Casimir bounds for Fe₁₂ as a closed ladder of 6 rungs with crossed diagonals

All 12 sites are Fe³⁺ (s = 5/2). H = Σ J Sᵢ·Sⱼ over 30 bonds (model values, cm⁻¹):
J = 50 on 1–8, 1–12, 2–7, 2–9, 3–8, 3–10, 4–9, 4–11, 5–10, 5–12, 6–7, 6–11
J = 30 on 1–2, 1–6, 2–3, 3–4, 4–5, 5–6, 7–8, 7–12, 8–9, 9–10, 10–11, 11–12
J = 20 on 1–7, 2–8, 3–9, 4–10, 5–11, 6–12
Bound E₀, the lowest of its 2.2×10⁹ energies, by splitting H into solvable pieces.

Bounds are rounded outwards (lower ones down, upper ones up). Gaps, the slack and its shares come from the printed numbers.

If H is a sum of pieces, E₀ is at least the sum of their lowest eigenvalues. S(A) sums the spins on the sites A, so S(A)² = Σ s(s+1) + 2Σ Sᵢ·Sⱼ. Two such spins of sizes a and b, coupled to c (written a ⊗ b → c), have S(A)·S(B) = [c(c+1) − a(a+1) − b(b+1)]/2. Images are under the 24 symmetries generated by (2 6)(3 5)(8 12)(9 11), (1 2 3 4 5 6)(7 8 9 10 11 12) and (1 7)(2 8)(3 9)(4 10)(5 11)(6 12).

Minimizing each bond, E₀ ≥ −12×30×(5/2)×(5/2 + 1) − 6×20×(5/2)×(5/2 + 1) − 12×50×(5/2)×(5/2 + 1) = −9450. That would need S₁·S(2,6,7,8,12) = −5×8.75 = −43.75, below its minimum −33.75.

A star is a site with some of its neighbours. A linear program shares the couplings among stars:
  15 S₁·S(2,6,8,12) ≥ −15×(5/2)×(10 + 1) = −412.5 [12 images]
  10 S₁·S(7,8,12) ≥ −10×(5/2)×(15/2 + 1) = −212.5 [12 images]
Pairs in several pieces get their full J: 2×15 = 30 on 1–2; 2×10 = 20 on 1–7; 2×15 + 2×10 = 50 on 1–8 (and pairs equivalent by symmetry). So E₀ ≥ −12×412.5 − 12×212.5 = −7500. No weights do better: ⟨Sᵢ·Sⱼ⟩ = −6.25 on 1–2, 1–7; −7.5 on 1–8 (and images) obeys all such inequalities at this energy. But it makes S(1,2,7,8)² = 35 + 2×(−4×6.25 − 2×7.5) = −45, below its minimum 0.

Adding triangles and tetrahedra:
  10 S₁·S(2,8,12) ≥ −10×(5/2)×(15/2 + 1) = −212.5 [24 images]
  5 S(1,2,7,8)² ≥ 0 [6 images]
Pairs in several pieces get their full J: 3×10 = 30 on 1–2; 2×10 = 20 on 1–7; 5×10 = 50 on 1–8 (and pairs equivalent by symmetry). Subtract the squares' s(s+1) terms, 120×8.75 = 1050. So E₀ ≥ −24×212.5 − 1050 = −6150. Bicliques such as S(1,7)·S(2,6,8,12) gain nothing.

S(A)², S(B)² and S(A)·S(B) commute, so mixed pieces are solvable too, bonded or not:
  15 S(1,7)·S(2,6,8,12) + 10 S(1,7)² is least at 5 ⊗ 10 → 5: 15×(−55) + 10×30 = −525 [6 images]
  10 S₁·S(8,12) ≥ −10×(5/2)×(5 + 1) = −150 [12 images]
Pairs in several pieces get their full J: 2×15 = 30 on 1–2; 2×15 + 2×10 = 50 on 1–8 (and pairs equivalent by symmetry). Subtract the squares' s(s+1) terms, 120×8.75 = 1050. So E₀ ≥ −6×525 − 12×150 − 1050 = −6000.

Any state's mean energy bounds E₀ from above. A collinear state with 2, 4, 6, 8, 10, 12 down frustrates 1–7, 2–8, 3–9, 4–10, 5–11, 6–12 and gives −12×312.5 − 12×187.5 + 6×125 = −5250. In a coupled state Sᵢ acts as gᵢS(A) (projection theorem), with g = 1 at first. Joining A to B adds the energy K times the product S(A)·S(B), where K = Σ J gᵢgⱼ over the bonds between them:
  Align S(1,5,7,11) to 10: g = 1/4, inner bonds 2×20×6.25 = 250.
  Align S(2,4,8,10) to 10: g = 1/4, inner bonds 2×20×6.25 = 250.
  Align S(3,9) to 5: g = 1/2, inner bonds 20×6.25 = 125.
  Align S(6,12) to 5: g = 1/2, inner bonds 20×6.25 = 125.
  S(1,5,7,11) with S(6,12), 10 ⊗ 5 → 5: product (30 − 110 − 30)/2 = −55, K = 4×30×(1/4)×(1/2) + 4×50×(1/4)×(1/2) = 40, energy −2200; g scales by (110 − 55)/30 = 11/6 and −5/6.
  S(1,5,6,7,11,12) with S(2,4,8,10), 5 ⊗ 10 → 5: product (30 − 30 − 110)/2 = −55, K = 4×30×(1/4)×(11/24) + 4×50×(1/4)×(11/24) = 110/3, energy −6050/3; g scales by (30 − 55)/30 = −5/6 and 11/6.
  S(1,2,4…8,10,11,12) with S(3,9), 5 ⊗ 5 → 0: product (0 − 30 − 30)/2 = −30, K = 4×30×(11/24)×(1/2) + 4×50×(11/24)×(1/2) = 220/3, energy −2200.
So E₀ ≤ 2×250 + 2×125 − 2×2200 − 6050/3 = −17000/3, with S = 0.

method | certified E₀ | relative gap to −5789.1
30 bonds | ≥ −9450.0 | 63%
+ 312 stars | ≥ −7500.0 | 30%
+ 30 triangles and tetrahedra | ≥ −6150.0 | 6.2%
+ 72 bicliques | ≥ −6150.0 | 6.2%
18 pieces as above | ≥ −6000.0 | 3.6%
SDP, ⟨O†O⟩ ≥ 0 for O linear in the spins (7 moments, <0.1 s) | ≥ −7350.1 | 27%
SDP, O quadratic (135 moments, 0.3 s) | ≥ −5794.3 | 0.090%
collinear | ≤ −5250.0 | 9.3%
coupled | ≤ −5666.6 | 2.1%
matrix-product state (80 multiplets kept, S = 0, 3 s) | ≤ −5789.1 | 0

Uncertified ⟨Sᵢ·Sⱼ⟩, averaged over images, in the matrix-product state (coupled state in brackets): −6.50 (−6.68) on 1–2, 6.17 (6.25) on 1–7, −6.98 (−6.68) on 1–8. The last split's slack, −5789.1 + 6000 = 210.9, divides among its pieces by how far their means in that state (from unrounded correlations) exceed their minima:
piece | mean | minimum | share with images
10 S₁·S(8,12) | −139.6 | −150 | 59%
15 S(1,7)·S(2,6,8,12) + 10 S(1,7)² | −510.6 | −525 | 41%